Bounds on the spin states of a ligand-bridged chain of three spin-1/2 ions

The cluster has five orbitals and seven electrons, with model parameters in eV:
- ions A, B and C: orbital d₁ at ε = −3; U = 6
- ligands L and M: orbital p at ε = 0; no interaction
Each atom has Σ εᵢnᵢ + U Σ nᵢ↑nᵢ↓. The hopping −t Σσ (c†ᵢσ cⱼσ + h.c.) has t = 0.8 for A(d₁)–L(p), B(d₁)–L(p), B(d₁)–M(p) and C(d₁)–M(p).

E(S) is this finite model's lowest energy with total spin S, measured from −9 eV, the rounded minimum without hopping. Which spin is lowest, and how much of the Hilbert space does a proof need?

Bounds are rounded outwards (lower ones down, upper ones up, after a tiny safety margin that can shift even round values). Differences and percentages come from the printed numbers.

Write n(s) for an atom with n electrons and spin s. The atomic multiplets used below are
- A, B and C: 0(0) at 0; 1(1/2) at −3; 2(0) at 0
- L and M: 0 for any filling

Sort the states of spin S into classes by the multiplet on each atom, merging classes that differ by a symmetry of the bond pattern. If a state's parts have lengths xₖ, then ⟨H⟩ ≥ Σ fₖxₖ² − 2Σ τₖₗxₖxₗ, where fₖ is class k's atomic energy and τₖₗ, for l < k, is the norm of the hopping between two classes. So this comparison matrix's lowest eigenvalue bounds E(S) from below. The matrix has 16 classes for S = 1/2 and six classes for S = 3/2.

class | A L B M C | f | τ to earlier rows, S = 1/2 | τ to earlier rows, S = 3/2 | x² at the bound, S = 1/2 | true weight
1 | 1(1/2) 2(0) 1(1/2) 2(0) 1(1/2) | 0 | – | – | 0.744 | 0.761
2 | 1(1/2) 2(0) 2(0) 1(1/2) 1(1/2) | 3 | 1.13 to 1 | 1.13 to 1 | 0.102 | 0.098
3 | 2(0) 1(1/2) 1(1/2) 2(0) 1(1/2) | 3 | 1.13 to 1 | 1.13 to 1 | 0.117 | 0.112
4 | 2(0) 2(0) 1(1/2) 1(1/2) 1(1/2) | 3 | – | – | 0.002 | 0.002
5 | 1(1/2) 2(0) 2(0) 2(0) 0(0) | 6 | 1.13 to 2 | no such state | 0.003 | 0.002
6 | 2(0) 0(0) 2(0) 2(0) 1(1/2) | 6 | 1.13 to 2, 1.13 to 3 | no such state | 0.013 | 0.010
7 | 2(0) 1(1/2) 1(1/2) 1(1/2) 2(0) | 6 | 1.13 to 3 | 1.13 to 3 | 0.004 | 0.004
8 | 2(0) 1(1/2) 2(0) 1(1/2) 1(1/2) | 6 | 0.800 to 2, 0.800 to 3, 0.800 to 4 | 0.800 to 2, 0.800 to 3, 0.800 to 4 | 0.008 | 0.007
9 | 2(0) 2(0) 0(0) 2(0) 1(1/2) | 6 | 1.13 to 3, 1.13 to 4 | no such state | 0.005 | 0.003
10 | 2(0) 2(0) 1(1/2) 0(0) 2(0) | 6 | 1.13 to 4 | no such state | 0.0002 | 0.0001
11 | 2(0) 2(0) 1(1/2) 2(0) 0(0) | 6 | 1.13 to 4 | no such state | 0.00009 | 0.00004
12 | 2(0) 2(0) 2(0) 0(0) 1(1/2) | 6 | 1.13 to 4 | no such state | 0.00006 | 0.00004
13 | 2(0) 1(1/2) 2(0) 0(0) 2(0) | 9 | 0.800 to 6, 1.39 to 7, 1.13 to 8, 0.800 to 10 | no such state | 0.0009 | 0.0007
14 | 2(0) 1(1/2) 2(0) 2(0) 0(0) | 9 | 0.800 to 5, 1.13 to 8, 0.800 to 11 | no such state | 0.0002 | 0.0002
15 | 2(0) 2(0) 0(0) 1(1/2) 2(0) | 9 | 1.39 to 7, 0.800 to 9, 0.800 to 10 | no such state | 0.0002 | 0.0002
16 | 2(0) 2(0) 2(0) 1(1/2) 0(0) | 9 | 0.800 to 11, 0.800 to 12 | no such state | <10⁻⁵ | <10⁻⁵

With their entries unrounded, the matrices' lowest eigenvalues are at least −0.8683 and −0.7421. Next, keep all states below a cut in f. Alone they give an upper bound. Keeping their coupling to the rest, whose own block is replaced by floors from its comparison matrix, gives a lower bound. For S = 1/2 the cuts keep 2 and 14 of 40 states. The last row is a verified diagonalization, and the others took 0.1 s in all.

method | E(1/2) | E(3/2)
classes by charge alone | ≥ −0.869 | ≥ −0.743
classes by multiplet | ≥ −0.869 | ≥ −0.743
cut at 1 eV | [−0.869, 0.001] | [−0.743, 0.001]
cut at 6 eV | [−0.869, −0.693] | [−0.743, −0.693]
all states | [−0.8384, −0.8383] | [−0.7421, −0.7420]

For S = 1/2 the multiplet bound misses the last row's upper end by 0.03 eV, or 3.6% of |E(1/2)|, which measures the gain from hopping. Making the true state's couplings between classes all negative changes nothing, so the slack comes from its parts not attaining the norms and floors. The ground state is a doublet, and the quartet is 96.2 to 96.4 meV higher. Given its upper bound, the rows down to classes by charge alone already exclude the other spin shown.

With every hopping scaled, the bound by multiplet and a numerical eigenvector give these brackets.

factor | E(1/2) | E(3/2) | width/|E(1/2)|
0.25 | [−0.05345, −0.05327] | [−0.05276, −0.05275] | 0.34%
0.5 | [−0.2150, −0.2124] | [−0.20469, −0.20468] | 1.2%
1.5 | [−1.935, −1.836] | [−1.48414, −1.48413] | 5.4%
2 | [−3.311, −3.118] | [−2.34437, −2.34436] | 6.2%